A static Holstein distortion of the Hubbard model on the dimerized chain at n = 1

Spin-½ electrons move on an infinite one-dimensional lattice with sites A and B in each cell. Each cell's bonds, with the far end's cell offset in brackets, are of two types:
  α (strong): A–B, with t = 1
  β (weak): B–A(1), with t = 0.3
Each site has two bonds.

  H = −Σ_bonds t T_ij + Σ_sites (U/2) q_i²,

with T_ij = Σ_σ (c†_iσ c_jσ + h.c.) and q_i = n_i − 1. Here U = 12. There is n = 1 electron per site, and e is the ground-state energy per site. A static distortion adds u n_i to H on A, and subtracts it on B, at an elastic cost Ku² per site, with |u| ≤ 4. For which K does the minimum of Φ = e(u) + Ku² provably lie at u ≠ 0, and where?

Bounds on e, Φ and |u| are rounded outwards (lower ones down, upper ones up), and the limits on K down. Gaps come from the printed numbers.

Lower bounds come from Anderson's argument. In a symmetry-averaged state equivalent terms have equal means, so one cell of H − μ Σ q_i has the same mean as any cluster operator h with the same total coefficient for each type of term. That mean is at least the lowest level of h over all particle numbers. All sites are equivalent. At u ≠ 0 only the symmetries that keep the distortion count, so some types split. The coefficients are optimized on the sites A0 B0 A1 B1, and then on A0 B0 A1 B1 A2 B2 A3, there with T_ij and S_i·S_j allowed on further pairs (S_i the spin at i), in 9 s a point. Sites are named by position, so B1 is site B of cell 1. Upper bounds are from matrix-product states of bond dimension up to 38. The gap between the two is given relative to the energy 0.1661 that the undistorted trial state gains over uncorrelated sites, filled at random so as to minimize just the on-site terms. These have energy 0.

At u = 0, with sites numbered from 1 as listed, the coefficients on four sites round to
  h = −(T_12 + T_34)/2 − 0.3 T_23 + 0.41(q_1² + q_4²)/2 + 11.59(q_2² + q_3²)/2.
With 0, 1, 2, … electrons the lowest levels are about 12.00, 5.86, 0.29, −0.02, −0.334, −0.02, 0.29, 5.86, 12.00. The proved minimum gives e ≥ −0.3339/2 ≥ −0.1670.

At u = 2, the coefficients on four sites, at μ = 0, round to
  h = −0.5 T_12 − 0.5 T_34 − 0.3 T_23 + 0.25 q_1² + 5.75 q_3² + 5.75 q_2² + 0.25 q_4² + 0.07 q_1 + 1.93 q_3 − 1.93 q_2 − 0.07 q_4.
The levels are about 12.00, 4.26, 0.36, −0.05, −0.372, −0.05, 0.36, 4.26, 12.00. The proved minimum gives e ≥ −0.3721/2 ≥ −0.1861.

The table's other lower bounds, including all those on 7 sites, come from separate certificates that are not shown. Unless stated otherwise, what follows uses the better lower bound in each row.
u | lower bound, 4 sites | lower bound, 7 sites | upper bound | gap
0 | −0.1670 | −0.1663 | −0.1661 | 0.12%
0.25 | −0.1673 | −0.1665 | – | –
0.5 | −0.1681 | −0.1674 | −0.1672 | 0.12%
1 | −0.1714 | −0.1706 | −0.1705 | 0.060%
1.5 | −0.1772 | −0.1764 | −0.1763 | 0.060%
2 | −0.1861 | −0.1851 | −0.1850 | 0.060%
2.5 | −0.1987 | −0.1976 | −0.1974 | 0.12%
3 | −0.2165 | −0.2150 | −0.2149 | 0.060%
4 | −0.2777 | −0.2751 | – | –

The lattice distorts if some trial state has Φ below the lower bound at u = 0:
  u = 0.5: (−0.1663 + 0.1672)/0.5² proves it for K < 0.003
  u = 1: (−0.1663 + 0.1705)/1² proves it for K < 0.004
  u = 1.5: (−0.1663 + 0.1763)/1.5² proves it for K < 0.004
  u = 2: (−0.1663 + 0.1850)/2² proves it for K < 0.004
  u = 2.5: (−0.1663 + 0.1974)/2.5² proves it for K < 0.004
  u = 3: (−0.1663 + 0.2149)/3² proves it for K < 0.005
So u ≠ 0 for every K < 0.005. The bound from four sites would reach K < 0.005. If the trial energy at u = 0 were exact, the limit would be 0.005.

A symmetry reverses u, and e is concave in u since H is linear in it. So between grid points e lies above the chords of the lower bounds. At K = 0.0043 the best trial state has Φ ≤ −0.2149 + 0.0043 × 3² ≤ −0.1762.
range of u | slope of the chord | Φ is at least | verdict
0 to 0.25 | −0.0008 | −0.1664 | excluded
0.25 to 0.5 | −0.0036 | −0.1664 | excluded
0.5 to 1 | −0.0064 | −0.1666 | excluded
1 to 1.5 | −0.0116 | −0.1669 | excluded
1.5 to 2 | −0.0174 | −0.1679 | excluded
2 to 2.5 | −0.025 | −0.1708 | excluded
2.5 to 3 | −0.0348 | −0.1763 | possible
3 to 4 | −0.0601 | −0.2063 | possible
Solving for the crossings, and rounding outwards, leaves 2.98 ≤ |u| ≤ 4.

At K = 0.003, u = 3 gives Φ ≤ −0.1879, which leaves 2.99 ≤ |u| ≤ 4. At K = 0.009, u = 0 gives Φ ≤ −0.1661, which leaves |u| ≤ 0.2. At K = 0.03, u = 0 gives Φ ≤ −0.1661, which leaves |u| ≤ 0.1.